Bounds on the spin states of a linear bridge between two t₂g⁵ ions

The cluster has eight orbitals and 14 electrons, with model parameters in eV:
- ion A: orbitals xz, yz and xy at ε = −27, with yz raised by 0.3; U = 8, J = 1
- ligand L: orbitals x and y at ε = 0; no interaction
- ion B: orbitals xz, yz and xy at ε = −27, with xz and yz raised by 0.3; U = 8, J = 1
Each atom has Σ εᵢnᵢ + U Σ nᵢ↑nᵢ↓, plus Kanamori's (U − 5J/2)nᵢnⱼ − 2J Sᵢ·Sⱼ + J(c†ᵢ↑c†ᵢ↓cⱼ↓cⱼ↑ + h.c.) for each pair of its orbitals. The hopping −t Σσ (c†ᵢσ cⱼσ + h.c.) has t = 0.7 for A(xz)–L(x), A(yz)–L(y), B(xz)–L(x) and B(yz)–L(y).

E(S) is this finite model's lowest energy with total spin S, measured from −148.8 eV, the rounded minimum without hopping. Which spin is lowest, and how much of the Hilbert space does a proof need?

Bounds are rounded outwards (lower ones down, upper ones up, after a tiny safety margin that can shift even round values). Unless stated otherwise, differences and percentages come from the printed numbers.

Write n(s) for an atom with n electrons and spin s. The atomic multiplets used below are
- A: 4(1) at −72.7; 4(0) at −70.825, −70.4 and −67.575; 5(1/2) at −74.7 and −74.4; 6(0) at −71.4
- L: 0 for any filling
- B: 4(1) at −72.4; 4(0) at −70.4, −70.028 and −67.172; 5(1/2) at −74.1; 6(0) at −70.8

Sort the states of spin S into classes by the multiplet on each atom. If a state's parts have lengths xₖ, then ⟨H⟩ ≥ Σ fₖxₖ² − 2Σ τₖₗxₖxₗ, where fₖ is class k's atomic energy and τₖₗ, for l < k, is the norm of the hopping between two classes. So this comparison matrix's lowest eigenvalue bounds E(S) from below. H also conserves the parity of the electron count in each of {A(xz), L(x), B(xz)}, {A(yz), L(y), B(yz)}, A(xy) and B(xy), so each parity sector can have its own matrix, and E(S) is at least the least of their bounds. Numerically a lowest state lies in (even, even, even, even) for S = 0 and (odd, odd, even, even) for S = 1. There the matrix has 12 classes for S = 0 and eight classes for S = 1.

class | A L B | f | τ to earlier rows, S = 0 | τ to earlier rows, S = 1 | x² at the bound, S = 0 | true weight
1 | 5(1/2) 4(0) 5(1/2) | 0 | – | – | 0.731 | 0.909
2 | 5(1/2) 4(0) 5(1/2) | 0.3 | – | – | 0.140 | 0.00001
3 | 5(1/2) 3(1/2) 6(0) | 3.3 | 0.700 to 1 | 0.700 to 1 | 0.037 | 0.043
4 | 6(0) 3(1/2) 5(1/2) | 3.3 | 0.700 to 1, 0.700 to 2 | 0.700 to 1, 0.700 to 2 | 0.075 | 0.043
5 | 5(1/2) 3(1/2) 6(0) | 3.6 | 0.700 to 2 | 0.700 to 2 | 0.008 | <10⁻⁵
6 | 6(0) 4(0) 4(1) | 5 | no such state | 0.990 to 4 | – | –
7 | 4(1) 4(0) 6(0) | 5.3 | no such state | 0.700 to 3, 0.700 to 5 | – | –
8 | 6(0) 2(0) 6(0) | 6.6 | 0.990 to 3, 0.990 to 4, 0.990 to 5 | no such state | 0.006 | 0.004
9 | 6(0) 2(1) 6(0) | 6.6 | no such state | 0.700 to 3, 0.990 to 4, 0.700 to 5 | – | –
10 | 6(0) 4(0) 4(0) | 7 | 0.990 to 4 | no such state | 0.001 | 0.0004
11 | 4(0) 4(0) 6(0) | 7.175 | 0.855 to 3, 0.353 to 5 | no such state | 0.0007 | 0.0006
12 | 6(0) 4(0) 4(0) | 7.372 | 0.649 to 4 | no such state | 0.0005 | 0.0002
13 | 4(0) 4(0) 6(0) | 7.6 | 0.700 to 5 | no such state | 0.00006 | <10⁻⁵
14 | 6(0) 4(0) 4(0) | 10.228 | 0.747 to 4 | no such state | 0.0004 | 0.0001
15 | 4(0) 4(0) 6(0) | 10.425 | 0.499 to 3, 0.605 to 5 | no such state | 0.0002 | 0.00009

With their entries unrounded, the matrices' lowest eigenvalues are at least −0.381 and −0.365. Next, keep all states below a cut in f. Alone they give an upper bound. Keeping their coupling to the rest, whose own block is replaced by floors from its comparison matrix, gives a lower bound. For S = 0 the cuts keep 9, 21 and 34 of 36 states. The last row is a verified diagonalization, and the others took 0.1 s in all.

method | E(0) | E(1)
classes by charge alone | ≥ −0.308 | ≥ −0.312
classes by multiplet | ≥ −0.386 | ≥ −0.365
classes by multiplet and parity | ≥ −0.381 | ≥ −0.365
cut at 1 eV | [−0.360, 0.001] | [−0.345, 0.001]
cut at 6 eV | [−0.307, −0.274] | [−0.295, −0.281]
cut at 10 eV | [−0.307, −0.304] | [−0.295, −0.294]
all states | [−0.3062, −0.3061] | [−0.2941, −0.2940]

For S = 0 the multiplet bound in the sector shown misses the last row's upper end by 0.0749 eV, or 24% of |E(0)|, which measures the gain from hopping. Making the true state's couplings between classes all negative accounts for 0.1% of the unrounded slack; that part is interference around loops of classes. Finer classes needn't help: for S = 0 and 1, splitting the charge classes by multiplet lowers the bound. The ground state is a singlet, and the triplet is 12.0 to 12.2 meV higher. Given its upper bound, the rows down to the cut at 6 eV already exclude the other spin shown.

With every hopping scaled, the bound by multiplet and parity and a numerical eigenvector give these brackets.

factor | E(0) | E(1) | width/|E(0)|
0.25 | [−0.01892, −0.01860] | [−0.01888, −0.01854] | 1.7%
0.5 | [−0.0801, −0.0749] | [−0.0793, −0.0739] | 6.9%
1.5 | [−0.962, −0.702] | [−0.888, −0.669] | 37%
2 | [−1.770, −1.255] | [−1.590, −1.223] | 41%